Spectral gap of a quantum graph with ten vertices and 17 wires

The wires are AB, AD, AG, AI, BC, BG, BH, CD, CE, DF, EG, EH, EJ, FH, FI, HJ, IJ of length 1. The Hamiltonian is −d²/dx², with ψ continuous and outgoing slopes that add up to zero at each vertex, so λ₁ = 0. Bound the gap λ₂. Does deleting a wire raise it or lower it?

Bounds are rounded outwards (lower ones down, upper ones up). Percentages and ratios come from the printed bounds.

No single cut disconnects the graph, so rearrangement compares it with a ring of the same length 17: λ₂ ≥ 4π²/289 ≥ 0.136.

From above, take ψ linear on each wire, with A = −6, B = −9, C = −8, D = −3, E = 0, F = 10, G = −11, H = 7, I = 11, J = 12.

wire | ℓ | ∫ψ′² | ∫ψ | ∫ψ²
AB | 1 | 9 | −15/2 | 57
AD | 1 | 9 | −9/2 | 21
AG | 1 | 25 | −17/2 | 223/3
AI | 1 | 289 | 5/2 | 91/3
BC | 1 | 1 | −17/2 | 217/3
BG | 1 | 4 | −10 | 301/3
BH | 1 | 256 | −1 | 67/3
CD | 1 | 25 | −11/2 | 97/3
CE | 1 | 64 | −4 | 64/3
DF | 1 | 169 | 7/2 | 79/3
EG | 1 | 121 | −11/2 | 121/3
EH | 1 | 49 | 7/2 | 49/3
EJ | 1 | 144 | 6 | 48
FH | 1 | 9 | 17/2 | 73
FI | 1 | 1 | 21/2 | 331/3
HJ | 1 | 25 | 19/2 | 277/3
IJ | 1 | 1 | 23/2 | 397/3
all | 17 | 1201 | 1/2 | 2911/3

With its mean removed, λ₂ ≤ 1201/(2911/3 − (1/2)²/17) = 245004/197945 ≤ 1.238.

On all such functions, ∫ψ′² − 1.23∫ψ² has the diagonal (2.36, 2.36, 1.77, 1.77, 2.36, 1.77, 1.77, 2.36, 1.77, 1.77) and the off-diagonals −1.205 for ℓ = 1. Of its pivots 2.36, 1.74, 0.938, −1.90, 3.13, 1.97, 1.92, 2.07, 0.454, 0.041, one is negative, so these functions' gap exceeds 1.23. The rest of a general ψ vanishes at the vertices, adds its energy without a cross term, and costs at least π². By Cauchy–Schwarz, 1/λ₂ ≤ 1/1.23 + 1/π², so λ₂ ≥ 1.093. Dividing the wires into equal elements, the same two arguments give:

length | nodes | lower | upper | width/upper | time
1 | 10 | 1.09 | 1.24 | 12% | 2 ms
1/2 | 27 | 1.120 | 1.154 | 2.9% | 3 ms
1/4 | 61 | 1.1254 | 1.1336 | 0.72% | 4 ms
1/8 | 129 | 1.1265 | 1.1286 | 0.19% | 10 ms

On a wire of length ℓ, a solution of energy k² is fixed by its end values, which allows an exact count. The number of levels below k² is Σ⌊kℓ/π⌋ plus the number of negative Gaussian pivots of the vertex matrix with diagonal Σ cot kℓ and off-diagonals −1/sin kℓ.

Here every kℓ is below π, so only the pivots count.

k | pivots, A to J | count
1.0615 | 2.23, 1.65, 0.879, −1.87, 2.94, 1.85, 1.80, 1.95, 0.406, 0.0010 | 1
1.0616 | 2.23, 1.65, 0.878, −1.87, 2.93, 1.85, 1.80, 1.95, 0.405, −0.00064 | 2

The count alone gives 1.12678 ≤ λ₂ ≤ 1.12700, and its lower bound is 8.3 times the first one.

Deleting a wire removes both a connection and some length. The same count is repeated for each wire.

deleted | trial ψ at its vertices | new λ₂ ≥ | new λ₂ ≤ | change of midpoint
AI | −6, 11 | 0.76046 | 0.76047 | −33%
BH | −9, 7 | 0.80514 | 0.80515 | −29%
DF | −3, 10 | 0.82630 | 0.82631 | −27%
EJ | 0, 12 | 0.90436 | 0.90437 | −20%
EG | 0, −11 | 0.87533 | 0.87534 | −22%
CE | −8, 0 | 0.87854 | 0.87855 | −22%
EH | 0, 7 | 1.0328 | 1.0329 | −8.3%
AG | −6, −11 | 0.97420 | 0.97421 | −14%
CD | −8, −3 | 0.87149 | 0.87150 | −23%
HJ | 7, 12 | 1.1252 | 1.1253 | −0.15%
AB | −6, −9 | 1.0349 | 1.0350 | −8.2%
AD | −6, −3 | 1.0008 | 1.0009 | −11%
FH | 10, 7 | 0.84741 | 0.84742 | −25%
BG | −9, −11 | 1.2001 | 1.2002 | +6.5%
BC | −9, −8 | 1.1308 | 1.1309 | +0.35%
FI | 10, 11 | 1.1174 | 1.1175 | −0.84%
IJ | 11, 12 | 0.85744 | 0.85745 | −24%

Among these, the largest rise is 6.5%, for BG, and the largest fall is 33%, for AI.